Choosing operators to bound an observable: 5 electrons in 4 orbitals of the radical cation of performic acid with its O1–C–O3–O4 dihedral at 180°

CH₂O₃⁺, the radical cation of performic acid (SMILES O=COO, with its heavy atoms numbered from the left), turned about its C–O3 bond so that the dihedral O1–C–O3–O4 is 180° (from 17°). Bond lengths in Å: O3–O4 1.37. We keep 5 electrons in 4 delocalized ROHF/cc-pVDZ orbitals of the doublet, named by their main parts, and freeze the other 26. Filled in the mean field: 1 = σ(O3–O4) + sp(O3), 2 = σ(O3–O4) − sp(O3). Half filled: 3 = p(O1). Empty: 4 = σ*(O3–O4).

Let a_p and b_p remove an up and a down electron from orbital p, and E_pq = a_p†a_q + b_p†b_q. Then H = Σ h_pq E_pq + ½ Σ (pq|rs) (E_pq E_rs − δ_qr E_ps) is defined by these rounded integrals, with h_pq = h_qp and (pq|rs) = (qp|rs) = (rs|pq). Any others are set to zero. That can drop small repulsion integrals. With that and the rounding, this H is only a model of the active space. Energies are in millihartree.
h11 = −3666, h22 = −3165, h33 = −1876, h44 = −2380, h12 = 81, h13 = 48, h14 = −372, h23 = −39, h24 = −188, h34 = 5
(11|11) = 808, (11|22) = 668, (11|33) = 218, (11|44) = 686, (22|22) = 739, (22|33) = 240, (22|44) = 583, (33|33) = 737, (33|44) = 205, (44|44) = 742
(12|12) = 123, (13|13) = 5, (14|14) = 149, (23|23) = 4, (24|24) = 109, (34|34) = 2
(11|12) = 6, (11|13) = −33, (11|14) = 126, (11|23) = 24, (11|24) = 14, (22|12) = −80, (22|13) = −24, (22|14) = 86, (22|23) = 22, (22|24) = 88, (22|34) = −2, (33|12) = −10, (33|13) = 27, (33|14) = 19, (33|23) = −24, (33|24) = 29, (33|34) = −14, (44|12) = 81, (44|13) = −22, (44|14) = 4, (44|23) = 13, (44|24) = −51, (44|34) = 7
(12|13) = 7, (12|14) = −43, (12|23) = −7, (12|24) = −54, (12|34) = 8, (13|14) = −6, (13|23) = −3, (13|24) = 4, (14|23) = 10, (14|24) = 87, (14|34) = −6, (23|24) = 4, (24|34) = −4

E₀ is the lowest energy of this finite-basis H for 5 electrons with total spin 1/2. ⟨H⟩ is linear in the moments γ_pq = ⟨E_pq⟩ and Γ(pq|rs) = ⟨E_pq E_rs⟩ − δ_qr γ_ps, the spin-free one- and two-electron reduced density matrices (RDMs). As H is real, we can take the state to be real, with γ_pq = γ_qp and Γ(pq|rs) = Γ(rs|pq) = Γ(qp|sr). Minimizing ⟨H⟩ over all values of the moments that meet a chosen set of necessary conditions is a semidefinite program, and gives a lower bound (the variational 2-RDM method, or bootstrap).

Our operators are the excitations E_pq, the triplet excitations M_pq = √6 b_p†a_q, the singlet pairs S_pq = b_q a_p + b_p a_q, the triplet pairs T_pq = √6 a_q a_p, the hole pairs S† and T†, and c_p = √2 a_p and c†. The square roots only clear fractions. Averaging a state over all directions of its spin leaves γ and Γ unchanged, so we always do so, for trial states too. Then γ and Γ determine the averages of our operators' products. Normal ordering gives
⟨E_pq†E_rs⟩ = δ_pr γ_qs + Γ(qp|rs)
⟨M_pq†M_rs⟩ = 3δ_pr γ_qs − Γ(qp|rs) − 2Γ(qs|rp)
⟨S_pq†S_rs⟩ = Γ(pr|qs) + Γ(ps|qr)
⟨T_pq†T_rs⟩ = Γ(pr|qs) − Γ(ps|qr)
For holes, add 2δ_pq w_rs + 2δ_rs w_pq − δ_ps w_rq − δ_rq w_ps to each Γ(pq|rs), where w = δ − γ.

The N-representability conditions that we impose are:
- Sum rules, two for the number of electrons and one for the total spin: Σ γ_pp = 5, Σ_r Γ(pq|rr) = 4γ_pq and Σ Γ(pq|qp) = −4.
- Box bounds: 0 ≤ γ_pp ≤ 2, 0 ≤ Γ(pp|qq) ≤ 4, and any other γ is within ±1 and Γ within ±2.
- ⟨A†A⟩ ≥ 0 for each single operator A above.
- The square O†O has ⟨O†O⟩ ≥ 0 for every real combination O of the operators in a chosen basis, so that their moment matrix ⟨A†B⟩ is positive semidefinite. It has a block for each type of operator, and the constant 1 counts as type E. Complete blocks give the P (S, T), Q (S†, T†) and G (E, M) conditions.

This H is small enough to diagonalize, so we do that first. To make a trial state, we take the main kets of the exact lowest state, and optimize and round their amplitudes. This trial state, which we don't normalize, gives an upper bound. In its kets, pq creates the singlet pair a_p†b_q† + a_q†b_p†, pp creates a_p†b_p†, and a lone p creates a_p†.
ψ = 500|11 22 3⟩ − 39|11 44 3⟩ − 33|22 44 3⟩ + 27|12 44 3⟩ − 7|11 24 3⟩ − 2|11 22 4⟩ + 2|11 33 4⟩ − 2|12 33 4⟩ − 2|22 44 1⟩ + |14 33 2⟩
Its energy is U ≈ −10686.066, and its correlation energy, counted from its first ket, is 28. The orbitals hold 1.99, 1.98, 1.00 and 0.03 electrons. By the gap we mean U minus the lower bound, and by a gain or loss a rise or fall of the lower bound. We also solve with complete blocks beforehand, and use that bound and E₀ to judge our progress and decide when to stop.

We want to bound X = γ33 in the lowest state with this number and spin. It is the number of electrons in orbital 3, and is 1.00004 in ψ. That lowest state has ⟨H⟩ ≤ U, so we add that to the conditions, and find the least and the greatest X that they allow. We start from the 43 operators that come nearest to annihilating ψ, add 3 by a greedy search for the energy's bound, and drop 8 that add little to it. That gives this basis:
Complete blocks: S†
Block E: E12, E13, E21, E23, E24, E33, E42, E44
Block M: all but M31, M32, M33, M41, M42 and M43
Block S: S14, S24, S33, S34, S44
Block T†: all but T34†

We first find the interval that complete blocks allow, so that we can stop if ours gets nearly as narrow. At each step we look for single operators or groups of up to three that would rule out the solution at either end, and shortlist them by cheap estimates that use ψ. We try each candidate by solving for both ends again, and keep the one that narrows the interval most per operator. Those that we show or work through are picked afterwards: the winner, the best for each end and for the energy, and a sample that favours the better ones. We give each with the lowest eigenvalue that its block would have at each end's solution, and with what it would gain for the energy's own lower bound. The ends are rounded outwards, and their rises and falls follow from the rounded ends. Choices are made before rounding, and ties or very near ties are broken arbitrarily. Gains, losses and computed bounds follow from the rounded gaps, so a very small gain or loss shows as zero. Moments, matrix entries, weights and other diagnostics are each rounded from unrounded values, so they can disagree in the last digits, or show as zero when small. Numbers are computed in floating point unless they are called proved. Proved bounds are also rounded outwards, and the proof rounds U up. By the minimizer we mean the optimal moments, taken near their analytic centre if they aren't unique.

Step 1. Now 0.9947 ≤ X ≤ 1.0330, and the gap is 3.88. We try 23 candidates, and show 8.
The solution with the greatest X has Γ(24|24) = −0.23 (−0.15 in ψ; coefficient 109 in ⟨H⟩, counting every term with this moment) and Γ(14|24) = −0.15 (−0.11 in ψ; coefficient 174 in ⟨H⟩). For A = M24, B = M41 and C = M42,
⟨A†A⟩ = 3γ44 − 2Γ(22|44) − Γ(24|42) = 0.053
⟨A†B⟩ = −3Γ(14|24) = 0.45, ⟨B†B⟩ = 3γ11 − 2Γ(11|44) − Γ(14|41) = 5.87
⟨A†C⟩ = −3Γ(24|24) = 0.68, ⟨B†C⟩ = 3γ12 − 2Γ(12|44) − Γ(14|42) = −0.04, ⟨C†C⟩ = 3γ22 − 2Γ(22|44) − Γ(24|42) = 5.83
So O = A − 0.1B − 0.1C has ⟨O†O⟩ = −0.057, against 0.016 in ψ.
add | eigenvalue at the least X | at the greatest | rise of the least X | fall of the greatest | gain for the energy
E14, E41 | −0.017 | −0.032 | 0.0031 | 0.0239 | 2.51
E41 | −0.0085 | −0.013 | 0.0016 | 0.0066 | 1.20
M32 | −0.00051 | −0.026 | 0.0000 | 0.0002 | 0.00
M41, M42 | −0.020 | −0.089 | 0.0026 | 0.0250 | 2.01
S11 | −0.018 | −0.022 | 0.0008 | 0.0033 | 0.65
S11, S12, S22 | −0.069 | −0.12 | 0.0037 | 0.0264 | 2.78
S12, S22 | −0.048 | −0.095 | 0.0021 | 0.0149 | 1.64
S22 | −0.024 | −0.051 | 0.0009 | 0.0066 | 0.74
We keep M41 and M42.

Step 2. Now 0.99730 ≤ X ≤ 1.00799, and the gap is 1.869. We try 23 candidates, and show 10.
The solution with the greatest X has Γ(24|42) = −0.021 (−0.014 in ψ; coefficient 109 in ⟨H⟩). For A = E24, B = E42 and C = E41,
⟨A†A⟩ = γ44 + Γ(24|42) = 0.0158
⟨A†B⟩ = Γ(24|24) = −0.153, ⟨B†B⟩ = γ22 + Γ(24|42) = 1.95
⟨A†C⟩ = Γ(14|24) = −0.109, ⟨B†C⟩ = γ12 + Γ(14|42) = 0.00, ⟨C†C⟩ = γ11 + Γ(14|41) = 1.96
So O = A + 0.08B + 0.06C has ⟨O†O⟩ = −0.0022, against 0.00088 in ψ.
add | at the least | at the greatest | rise | fall | energy
E14, E31, E41 | −0.014 | −0.018 | 0.00180 | 0.00461 | 1.262
E14, E32, E41 | −0.016 | −0.023 | 0.00198 | 0.00534 | 1.399
E22 | −0.0012 | −0.00011 | 0.00012 | 0.00002 | 0.228
E41 | −0.0089 | −0.011 | 0.00162 | 0.00402 | 1.152
E43 | −0.0027 | −0.000007 | 0.00022 | 0.00000 | 0.071
M43 | −0.0045 | −0.00079 | 0.00030 | 0.00021 | 0.137
S11 | −0.000002 | −0.0030 | 0.00000 | 0.00019 | 0.000
S11, S12, S22 | −0.031 | −0.028 | 0.00147 | 0.00241 | 1.010
S12 | −0.000018 | −0.00079 | 0.00000 | 0.00013 | 0.000
T34† | −0.0093 | −0.012 | 0.00040 | 0.00053 | 0.305
We keep E41, which moves an electron from σ(O3–O4) + sp(O3) to σ*(O3–O4).

Step 3. Now 0.99892 ≤ X ≤ 1.00397, and the gap is 0.717. We try 23 candidates, and show 10.
The solution with the least X has Γ(23|33) = 0.018 (0.000 in ψ; coefficient −48 in ⟨H⟩) and Γ(23|34) = −0.06 (0.01 in ψ; coefficient 0 in ⟨H⟩). For A = S33, B = S34 and C = S23,
⟨A†A⟩ = 2Γ(33|33) = 0
⟨A†B⟩ = 2Γ(33|34) = 0.0002, ⟨B†B⟩ = Γ(33|44) + Γ(34|43) = 0.014
⟨A†C⟩ = 2Γ(23|33) = 0.035, ⟨B†C⟩ = Γ(23|34) + Γ(24|33) = −0.084, ⟨C†C⟩ = Γ(22|33) + Γ(23|32) = 0.99
So O = A − 0.3B − 0.06C has ⟨O†O⟩ = −0.0025, against 0.0038 in ψ.
add | at the least | at the greatest | rise | fall | energy
E11 | −0.0011 | −0.000020 | 0.00007 | 0.00001 | 0.127
E14 | −0.0015 | −0.0017 | 0.00014 | 0.00045 | 0.076
E14, E32 | −0.0035 | −0.0049 | 0.00036 | 0.00132 | 0.247
E22 | −0.00055 | 0 | 0.00002 | 0.00000 | 0.091
E31 | −0.00044 | −0.00062 | 0.00004 | 0.00014 | 0.033
E31, E34 | −0.0044 | −0.0013 | 0.00008 | 0.00021 | 0.099
E43 | −0.0016 | −0.000040 | 0.00014 | 0.00002 | 0.051
M31 | −0.0032 | −0.0037 | 0.00021 | 0.00053 | 0.160
S22 | −0.000005 | −0.00021 | 0.00000 | 0.00002 | 0.003
S23 | −0.0032 | −0.0012 | 0.00006 | 0.00005 | 0.066
We keep E14 and E32.

Step 4. Now 0.99928 ≤ X ≤ 1.00265, and the gap is 0.470. We try 19 candidates, and show 9.
add | at the least | at the greatest | rise | fall | energy
E11, E34 | −0.0031 | −0.0018 | 0.00013 | 0.00067 | 0.167
E22 | −0.00093 | −0.0013 | 0.00006 | 0.00027 | 0.065
E31 | −0.000046 | −0.000087 | 0.00001 | 0.00001 | 0.007
E34 | −0.0031 | −0.0010 | 0.00005 | 0.00033 | 0.073
E43 | −0.0011 | −0.00066 | 0.00019 | 0.00043 | 0.120
M31 | −0.00089 | −0.0013 | 0.00006 | 0.00017 | 0.060
M32 | −0.00034 | −0.00094 | 0.00002 | 0.00024 | 0.023
M33 | −0.0026 | −0.0010 | 0.00002 | 0.00006 | 0.026
S11 | 0 | −0.000029 | 0.00000 | 0.00000 | 0.000
We keep E43, which moves an electron from p(O1) to σ*(O3–O4).

Step 5. Now 0.99947 ≤ X ≤ 1.00222, and the gap is 0.350. We try 21 candidates, and show 7.
The solution with the least X has Γ(44|44) = 0.0302 (0.0320 in ψ). For A = S44, B = S12, C = S22 and D = S11,
⟨A†A⟩ = 2Γ(44|44) = 0.0604
⟨A†B⟩ = 2Γ(14|24) = −0.211, ⟨B†B⟩ = Γ(11|22) + Γ(12|21) = 1.98
⟨A†C⟩ = 2Γ(24|24) = −0.311, ⟨B†C⟩ = 2Γ(12|22) = −0.01, ⟨C†C⟩ = 2Γ(22|22) = 3.95
⟨A†D⟩ = 2Γ(14|14) = −0.266, ⟨B†D⟩ = 2Γ(11|12) = −0.02, ⟨C†D⟩ = 2Γ(12|12) = 0.02, ⟨D†D⟩ = 2Γ(11|11) = 3.96
So O = A + 0.1B + 0.08C + 0.07D has ⟨O†O⟩ = −0.0045, against 0.00039 in ψ.
add | at the least | at the greatest | rise | fall | energy
E11 | −0.0011 | −0.00066 | 0.00012 | 0.00016 | 0.056
E11, E34 | −0.0033 | −0.0018 | 0.00018 | 0.00054 | 0.122
E22, E34 | −0.0032 | −0.0022 | 0.00012 | 0.00048 | 0.121
E31 | −0.000055 | −0.00022 | 0.00001 | 0.00006 | 0.011
M32 | −0.00025 | −0.0010 | 0.00002 | 0.00029 | 0.016
M43 | −0.00047 | −0.00043 | 0.00003 | 0.00010 | 0.028
S11, S12, S22 | −0.0047 | −0.0078 | 0.00017 | 0.00088 | 0.134
We keep E11 and E34.

Step 6. Now 0.99965 ≤ X ≤ 1.00168, and the gap is 0.228. We try 12 candidates, and show 8.
The solution with the least X has Γ(23|34) = −0.06 (0.01 in ψ; coefficient 0 in ⟨H⟩) and Γ(13|34) = −0.06 (0.00 in ψ; coefficient 0 in ⟨H⟩). For A = S34, B = S23 and C = S13,
⟨A†A⟩ = Γ(33|44) + Γ(34|43) = 0.01045
⟨A†B⟩ = Γ(23|34) + Γ(24|33) = −0.0819, ⟨B†B⟩ = Γ(22|33) + Γ(23|32) = 0.99
⟨A†C⟩ = Γ(13|34) + Γ(14|33) = −0.0660, ⟨B†C⟩ = Γ(12|33) + Γ(13|32) = −0.005, ⟨C†C⟩ = Γ(11|33) + Γ(13|31) = 1.00
So O = A + 0.08B + 0.07C has ⟨O†O⟩ = −0.00071, against 0.025 in ψ.
add | at the least | at the greatest | rise | fall | energy
1 | −0.000072 | −0.00016 | 0.00001 | 0.00013 | 0.014
E31 | −0.0015 | −0.00025 | 0.00001 | 0.00008 | 0.009
M31 | −0.00025 | −0.00050 | 0.00002 | 0.00013 | 0.033
M32 | −0.000069 | −0.00075 | 0.00000 | 0.00021 | 0.010
M33 | −0.0093 | −0.0047 | 0.00003 | 0.00007 | 0.025
M43 | −0.00044 | −0.00037 | 0.00003 | 0.00007 | 0.028
S13, S23 | −0.0012 | 0.0006 | 0.00000 | 0.00000 | 0.001
S23 | −0.00013 | 0.0006 | 0.00000 | 0.00000 | 0.001
We keep M32, which moves an electron from σ(O3–O4) − sp(O3) to p(O1) and flips its spin.

Step 7. Now 0.99965 ≤ X ≤ 1.00147, and the gap is 0.218. We try 13 candidates, and show 6.
The solution with the greatest X has Γ(23|34) = −0.06 (0.01 in ψ; coefficient 0 in ⟨H⟩). For A = T13†, B = T23† and C = T34†,
⟨A†A⟩ = 6 − 3γ11 − 3γ33 + Γ(11|33) − Γ(13|31) = 0.02181
⟨A†B⟩ = −3γ12 + Γ(12|33) − Γ(13|32) = 0.02416, ⟨B†B⟩ = 6 − 3γ22 − 3γ33 + Γ(22|33) − Γ(23|32) = 0.02682
⟨A†C⟩ = 3γ14 + Γ(13|34) − Γ(14|33) = −0.058, ⟨B†C⟩ = 3γ24 + Γ(23|34) − Γ(24|33) = −0.114, ⟨C†C⟩ = 6 − 3γ33 − 3γ44 + Γ(33|44) − Γ(34|43) = 2.95
So O = A − B − 0.02C has ⟨O†O⟩ = −0.00075, against 0.0023 in ψ.
add | at the least | at the greatest | rise | fall | energy
E22 | −0.00023 | −0.00065 | 0.00002 | 0.00017 | 0.015
E31 | −0.00059 | −0.00010 | 0.00002 | 0.00004 | 0.010
M33 | −0.0091 | −0.0089 | 0.00004 | 0.00008 | 0.025
M43 | −0.00053 | −0.00048 | 0.00004 | 0.00012 | 0.033
S13 | −0.000045 | 0.0005 | 0.00000 | 0.00000 | 0.000
T34† | −0.00022 | −0.00065 | 0.00001 | 0.00009 | 0.014
We keep E22, which counts the electrons in σ(O3–O4) − sp(O3).

Step 8. Now 0.99967 ≤ X ≤ 1.00130, and the gap is 0.203. We try 8 candidates, and show 5.
The solution with the least X has Γ(14|14) = −0.1317 (−0.1298 in ψ; coefficient 149 in ⟨H⟩) and Γ(14|24) = −0.1070 (−0.1062 in ψ; coefficient 174 in ⟨H⟩). For A = S44, B = S12, C = S22 and D = S11,
⟨A†A⟩ = 2Γ(44|44) = 0.06401
⟨A†B⟩ = 2Γ(14|24) = −0.2140, ⟨B†B⟩ = Γ(11|22) + Γ(12|21) = 1.979
⟨A†C⟩ = 2Γ(24|24) = −0.3080, ⟨B†C⟩ = 2Γ(12|22) = −0.014, ⟨C†C⟩ = 2Γ(22|22) = 3.95
⟨A†D⟩ = 2Γ(14|14) = −0.2634, ⟨B†D⟩ = 2Γ(11|12) = −0.017, ⟨C†D⟩ = 2Γ(12|12) = 0.021, ⟨D†D⟩ = 2Γ(11|11) = 3.96
So O = A + 0.11B + 0.08C + 0.07D has ⟨O†O⟩ = −0.00087, against 0.00025 in ψ.
add | at the least | at the greatest | rise | fall | energy
M43 | −0.00061 | −0.00033 | 0.00003 | 0.00008 | 0.029
M31 | −0.00025 | −0.00054 | 0.00002 | 0.00009 | 0.026
S11, S12, S22 | −0.0010 | −0.0044 | 0.00004 | 0.00027 | 0.033
S13 | −0.000004 | 0.0005 | 0.00000 | 0.00000 | 0.000
T34† | −0.00010 | −0.00032 | 0.00000 | 0.00002 | 0.010
We keep M43, which moves an electron from p(O1) to σ*(O3–O4) and flips its spin.

Step 9. Now 0.99970 ≤ X ≤ 1.00122, and the gap is 0.174. We try 6 candidates.
The solution with the greatest X has Γ(23|34) = −0.03 (0.01 in ψ; coefficient 0 in ⟨H⟩) and Γ(24|24) = −0.157 (−0.153 in ψ; coefficient 109 in ⟨H⟩). For A = M24, B = M42, C = M41 and D = M33,
⟨A†A⟩ = 3γ44 − 2Γ(22|44) − Γ(24|42) = 0.0544
⟨A†B⟩ = −3Γ(24|24) = 0.4709, ⟨B†B⟩ = 3γ22 − 2Γ(22|44) − Γ(24|42) = 5.90
⟨A†C⟩ = −3Γ(14|24) = 0.311, ⟨B†C⟩ = 3γ12 − 2Γ(12|44) − Γ(14|42) = 0.00, ⟨C†C⟩ = 3γ11 − 2Γ(11|44) − Γ(14|41) = 5.90
⟨A†D⟩ = −2Γ(23|34) − Γ(24|33) = 0.089, ⟨B†D⟩ = −2Γ(23|34) − Γ(24|33) = 0.09, ⟨C†D⟩ = −2Γ(13|34) − Γ(14|33) = 0.06, ⟨D†D⟩ = 3γ33 − 3Γ(33|33) = 3.00
So O = A − 0.08B − 0.05C − 0.03D has ⟨O†O⟩ = −0.0016, against 0.0030 in ψ.
add | at the least | at the greatest | rise | fall | energy
E31 | −0.00023 | −0.00015 | 0.00001 | 0.00008 | 0.008
M31 | −0.00020 | −0.00051 | 0.00002 | 0.00009 | 0.019
M33 | −0.0075 | −0.0028 | 0.00003 | 0.00002 | 0.011
S11, S12, S22 | −0.00079 | −0.0046 | 0.00003 | 0.00025 | 0.019
S13 | −0.000010 | 0.0005 | 0.00000 | 0.00000 | 0.000
T34† | −0.000042 | −0.00033 | 0.00001 | 0.00002 | 0.008
We keep M31, which moves an electron from σ(O3–O4) + sp(O3) to p(O1) and flips its spin.

Step 10. Now 0.999728 ≤ X ≤ 1.001130, and the gap is 0.155. We try 7 candidates.
The solution with the greatest X has Γ(13|32) = 0.0054 (0.0077 in ψ; coefficient −6 in ⟨H⟩) and Γ(22|34) = −0.003 (−0.007 in ψ; coefficient −4 in ⟨H⟩). For A = T13†, B = T23†, C = T24† and D = T34†,
⟨A†A⟩ = 6 − 3γ11 − 3γ33 + Γ(11|33) − Γ(13|31) = 0.02308
⟨A†B⟩ = −3γ12 + Γ(12|33) − Γ(13|32) = 0.02564, ⟨B†B⟩ = 6 − 3γ22 − 3γ33 + Γ(22|33) − Γ(23|32) = 0.02862
⟨A†C⟩ = Γ(12|34) − Γ(14|32) = −0.00339, ⟨B†C⟩ = −3γ34 + Γ(22|34) − Γ(23|42) = −0.00338, ⟨C†C⟩ = 6 − 3γ22 − 3γ44 + Γ(22|44) − Γ(24|42) = 0.0017
⟨A†D⟩ = 3γ14 + Γ(13|34) − Γ(14|33) = −0.042, ⟨B†D⟩ = 3γ24 + Γ(23|34) − Γ(24|33) = −0.088, ⟨C†D⟩ = −3γ23 + Γ(23|44) − Γ(24|43) = 0.029, ⟨D†D⟩ = 6 − 3γ33 − 3γ44 + Γ(33|44) − Γ(34|43) = 2.95
So O = A − 0.9B + 0.4C − 0.02D has ⟨O†O⟩ = −0.00067, against 0.0018 in ψ.
add | at the least | at the greatest | rise | fall | energy
E31 | −0.00015 | −0.00016 | 0.000011 | 0.000078 | 0.008
M33 | −0.0073 | −0.0043 | 0.000030 | 0.000055 | 0.013
S11, S12, S22 | −0.00057 | −0.0045 | 0.000016 | 0.000257 | 0.016
S13 | −0.000012 | 0.0004 | 0.000000 | 0.000000 | 0.000
S13, S23 | −0.000054 | 0.0004 | 0.000002 | 0.000000 | 0.000
S23 | −0.000010 | 0.0004 | 0.000000 | 0.000000 | 0.000
T34† | −0.000063 | −0.00038 | 0.000006 | 0.000019 | 0.006
We keep S11, S12 and S22.

Step 11. Now 0.999744 ≤ X ≤ 1.000873, and the gap is 0.139. We try 6 candidates, and show 5.
The solution with the greatest X has γ12 = −0.01566 (−0.01533 in ψ; coefficient 162 in ⟨H⟩) and Γ(13|32) = 0.0067 (0.0077 in ψ; coefficient −6 in ⟨H⟩). For A = T13†, B = T23† and C = T34†,
⟨A†A⟩ = 6 − 3γ11 − 3γ33 + Γ(11|33) − Γ(13|31) = 0.02274
⟨A†B⟩ = −3γ12 + Γ(12|33) − Γ(13|32) = 0.02471, ⟨B†B⟩ = 6 − 3γ22 − 3γ33 + Γ(22|33) − Γ(23|32) = 0.02689
⟨A†C⟩ = 3γ14 + Γ(13|34) − Γ(14|33) = −0.038, ⟨B†C⟩ = 3γ24 + Γ(23|34) − Γ(24|33) = −0.085, ⟨C†C⟩ = 6 − 3γ33 − 3γ44 + Γ(33|44) − Γ(34|43) = 2.95
So O = A − 0.95B − 0.01C has ⟨O†O⟩ = −0.00050, against 0.0019 in ψ.
add | at the least | at the greatest | rise | fall | energy
E31 | −0.000077 | −0.000083 | 0.000010 | 0.000051 | 0.004
M33 | −0.0052 | −0.0036 | 0.000033 | 0.000036 | 0.013
S13 | −0.000094 | −0.000087 | 0.000005 | 0.000023 | 0.002
S13, S23 | −0.00038 | −0.00018 | 0.000020 | 0.000045 | 0.003
T34† | −0.000092 | −0.00050 | 0.000010 | 0.000028 | 0.007
We keep M33, which flips the spin in p(O1).

We have added 16 operators. We stop here to keep the program small. A greedy search for the energy's bound, in which we allow larger groups, would have added the constant, E11, E14, E31, E32, E34, E41, E43, M31, M32, M33, M41, M42, M43 and T34† instead. It takes one more step, which we undo because it gains less per operator than this search's threshold for a last step, about 1.0% of the gap. For X the threshold was 0.4% of the interval's width, so the comparison isn't on equal terms.
basis | least X | greatest X | energy's gap
chosen for X | 0.99977 | 1.00084 | 0.126
chosen for the energy | 0.99977 | 1.00099 | 0.130
complete | 0.99981 | 1.00070 | 0.107

For a proof, we bound H + fX from below with our basis, where 1/|f| is about the multiplier of the energy condition at each end. The certificates, rounded to rational numbers and verified in exact arithmetic, prove that in every state with this number and spin:
⟨H⟩ + 600X ≥ −10086.201, so ⟨H⟩ ≤ −10686.065 gives X ≥ 0.99977.
⟨H⟩ − 280X ≥ −10966.301, so ⟨H⟩ ≤ −10686.065 gives X ≤ 1.00085.
So we have proved 0.99977 ≤ X ≤ 1.00085 in the lowest state of this H with this number and spin. The exact state from our earlier diagonalization has X ≈ 1.00005.